Casimir bounds for Cr₆Ni as a ring of 7

Sites 1…6 are Cr³⁺ (s = 3/2); site 7 is Ni²⁺ (s = 1). H = Σ J Sᵢ·Sⱼ over 7 bonds (model values, cm⁻¹):
J = 14 on 1–7, 6–7
J = 12 on 1–2, 2–3, 3–4, 4–5, 5–6
Bound E₀, the lowest of its 12,288 energies, by splitting H into solvable pieces.

Bounds are rounded outwards (lower ones down, upper ones up). Gaps, the slack and its shares come from the printed numbers.

If H is a sum of pieces, E₀ is at least the sum of their lowest eigenvalues. S(A) sums the spins on the sites A, so S(A)² = Σ s(s+1) + 2Σ Sᵢ·Sⱼ. Two such spins of sizes a and b, coupled to c (written a ⊗ b → c), have S(A)·S(B) = [c(c+1) − a(a+1) − b(b+1)]/2. Images are under (1 6)(2 5)(3 4).

Minimizing each bond, E₀ ≥ −5×12×(3/2)×(3/2 + 1) − 2×14×1×(3/2 + 1) = −295. That would need S₂·S(1,3) = −2×3.75 = −7.5, below its minimum −6.

A star is a site with some of its neighbours. A linear program shares the couplings among stars:
  6 S₁·S(2,7) ≥ −6×(3/2)×(5/2 + 1) = −31.5; likewise S₆·S(5,7)
  6 S₂·S(1,3) ≥ −6×(3/2)×(3 + 1) = −36; likewise S₅·S(4,6)
  6 S₃·S(2,4) ≥ −6×(3/2)×(3 + 1) = −36; likewise S₄·S(3,5)
  8 S₇·S(1,6) ≥ −8×1×(3 + 1) = −32
Pairs in several pieces get their full J: 2×6 = 12 on 1–2, 2–3, 3–4; 8 + 6 = 14 on 1–7 (and pairs equivalent by symmetry). So E₀ ≥ −2×31.5 − 2×36 − 2×36 − 32 = −239.

S(A)², S(B)² and S(A)·S(B) commute, so mixed pieces are solvable too, bonded or not:
  −(16/5) S₁·S(3,4,5,6) + (11/5) S(3,4,5,6)² is least at 3/2 ⊗ 1 → 5/2: −(16/5)×(3/2) + (11/5)×2 = −2/5 [2 images]
  −(7/20) S₂·S(4,5,6,7) + (7/40) S(4,5,6,7)² is least at 3/2 ⊗ 3/2 → 3: −(7/20)×(9/4) + (7/40)×(15/4) = −21/160 [2 images]
  −(3/2) S₃·S(1,5,6,7) + (29/40) S(1,5,6,7)² is least at 3/2 ⊗ 3/2 → 3: −(3/2)×(9/4) + (29/40)×(15/4) = −21/32 [2 images]
  (23/20) S₇·S(1,3,4,6) + (3/20) S(1,3,4,6)² is least at 1 ⊗ 3 → 2: (23/20)×(−4) + (3/20)×12 = −14/5
  (29/5) S₂·S(1,3) + (29/20) S(1,3)² is least at 3/2 ⊗ 3 → 3/2: (29/5)×(−6) + (29/20)×12 = −87/5 [2 images]
  −(13/4) S₃·S(1,5) + (21/20) S(1,5)² is least at 3/2 ⊗ 2 → 7/2: −(13/4)×3 + (21/20)×6 = −69/20 [2 images]
  (29/20) S₃·S(2,4) + (7/20) S(2,4)² is least at 3/2 ⊗ 3 → 3/2: (29/20)×(−6) + (7/20)×12 = −9/2 [2 images]
  (48/5) S₇·S(1,6) + (8/5) S(1,6)² is least at 1 ⊗ 3 → 2: (48/5)×(−4) + (8/5)×12 = −96/5
  −(29/20) S₇·S(2,5) + (7/20) S(2,5)² is least at 1 ⊗ 2 → 3: −(29/20)×2 + (7/20)×6 = −4/5
Pairs in several pieces get their full J: 29/5 + 22/5 + 29/20 + 7/20 = 12 on 1–2, 2–3; 22/5 + 29/10 + 7/20 + 3/10 − 3/2 − 16/5 − 13/4 = 0 on 1–3; 22/5 + 3/10 − 3/2 − 16/5 = 0 on 1–4; 21/10 + 29/20 − 7/20 − 16/5 = 0 on 1–5; 16/5 + 2×29/20 + 3/10 − 2×16/5 = 0 on 1–6; 48/5 + 2×29/20 + 23/20 + 7/20 = 14 on 1–7; 22/5 + 7/10 − 7/20 − 3/2 − 13/4 = 0 on 2–4; 7/10 − 2×7/20 = 0 on 2–5; 29/20 + 7/20 − 7/20 − 29/20 = 0 on 2–7; 2×22/5 + 2×29/20 + 3/10 = 12 on 3–4; 23/20 + 7/20 − 3/2 = 0 on 3–7 (and pairs equivalent by symmetry). Subtract the squares' s(s+1) terms, (389/10)×(15/4) + (9/5)×2 = 5979/40. So E₀ ≥ −2×2/5 − 2×21/160 − 2×21/32 − 14/5 − 2×87/5 − 2×69/20 − 2×9/2 − 96/5 − 4/5 − 5979/40 = −4507/20.

Any state's mean energy bounds E₀ from above. A collinear state with 2, 4, 6 down frustrates 1–7 and gives −5×27 − 21 + 21 = −135. In a coupled state Sᵢ acts as gᵢS(A) (projection theorem), with g = 1 at first. Joining A to B adds the energy K times the product S(A)·S(B), where K = Σ J gᵢgⱼ over the bonds between them:
  S₆ with S₇, 3/2 ⊗ 1 → 1/2: product (0.75 − 3.75 − 2)/2 = −2.5, K = 14, energy −35; g scales by (3.75 − 2.5)/0.75 = 5/3 and −2/3.
  S₅ with S(6,7), 3/2 ⊗ 1/2 → 1: product (2 − 3.75 − 0.75)/2 = −1.25, K = 12×(5/3) = 20, energy −25; g scales by (3.75 − 1.25)/2 = 5/4 and −1/4.
  S₄ with S(5,6,7), 3/2 ⊗ 1 → 1/2: product (0.75 − 3.75 − 2)/2 = −2.5, K = 12×(5/4) = 15, energy −37.5; g scales by (3.75 − 2.5)/0.75 = 5/3 and −2/3.
  S₃ with S(4,5,6,7), 3/2 ⊗ 1/2 → 1: product (2 − 3.75 − 0.75)/2 = −1.25, K = 12×(5/3) = 20, energy −25; g scales by (3.75 − 1.25)/2 = 5/4 and −1/4.
  S₁ with S(3…7), 3/2 ⊗ 1 → 5/2: product (8.75 − 3.75 − 2)/2 = 1.5, K = 14×(1/36) = 7/18, energy 7/12; g scales by (3.75 + 1.5)/8.75 = 3/5 and 2/5.
  S(1,3…7) with S₂, 5/2 ⊗ 3/2 → 1: product (2 − 8.75 − 3.75)/2 = −5.25, K = 12×(3/5) + 12×(1/2) = 13.2, energy −69.3.
So E₀ ≤ −35 − 2×25 − 37.5 + 7/12 − 69.3 = −11473/60, with S = 1.

method | certified E₀ | relative gap to −215.51
7 bonds | ≥ −295.00 | 37%
+ 7 stars | ≥ −239.00 | 11%
15 pieces as above | ≥ −225.35 | 4.6%
best mixed pieces found (0.2 s) | ≥ −225.16 | 4.5%
SDP, ⟨O†O⟩ ≥ 0 for O linear in the spins (12 moments, <0.1 s) | ≥ −271.98 | 26%
SDP, O quadratic (135 moments, 0.2 s) | ≥ −217.44 | 0.90%
collinear | ≤ −135.00 | 37%
coupled | ≤ −191.21 | 11%
diagonalization (blocks ≤ 336, 0.3 s) | −215.52 to −215.51 | 0

Uncertified ⟨Sᵢ·Sⱼ⟩, averaged over images, in the ground state (coupled state in brackets): −3.03 (−2.62) on 1–2, −1.72 (−1.23) on 1–7, −2.44 (−2.88) on 2–3, −3.00 (−2.08) on 3–4. The last split's slack, −215.51 + 225.35 = 9.84, divides among its pieces by how far their means in that state (from unrounded correlations) exceed their minima:
piece | mean | minimum | share with images
−3.25 S₃·S(1,5) + 1.05 S(1,5)² | −1.75 | −3.45 | 35%
−3.2 S₁·S(3,4,5,6) + 2.2 S(3,4,5,6)² | 0.71 | −0.4 | 23%
5.8 S₂·S(1,3) + 1.45 S(1,3)² | −16.83 | −17.4 | 12%
−1.5 S₃·S(1,5,6,7) + 0.725 S(1,5,6,7)² | −0.19 | −21/32 | 9%
9.6 S₇·S(1,6) + 1.6 S(1,6)² | −18.54 | −19.2 | 7%
−1.45 S₇·S(2,5) + 0.35 S(2,5)² | −0.24 | −0.8 | 6%
1.45 S₃·S(2,4) + 0.35 S(2,4)² | −4.26 | −4.5 | 5%
1.15 S₇·S(1,3,4,6) + 0.15 S(1,3,4,6)² | −2.51 | −2.8 | 3%
−0.35 S₂·S(4,5,6,7) + 0.175 S(4,5,6,7)² | −0.062 | −21/160 | 1%
Rounding makes the shares total 101%.

Diagonalization finds S = 0 for the ground state, not the coupled state's 1. It puts other total spins, led by 1, above −210.31, so at least 5.2 cm⁻¹ higher.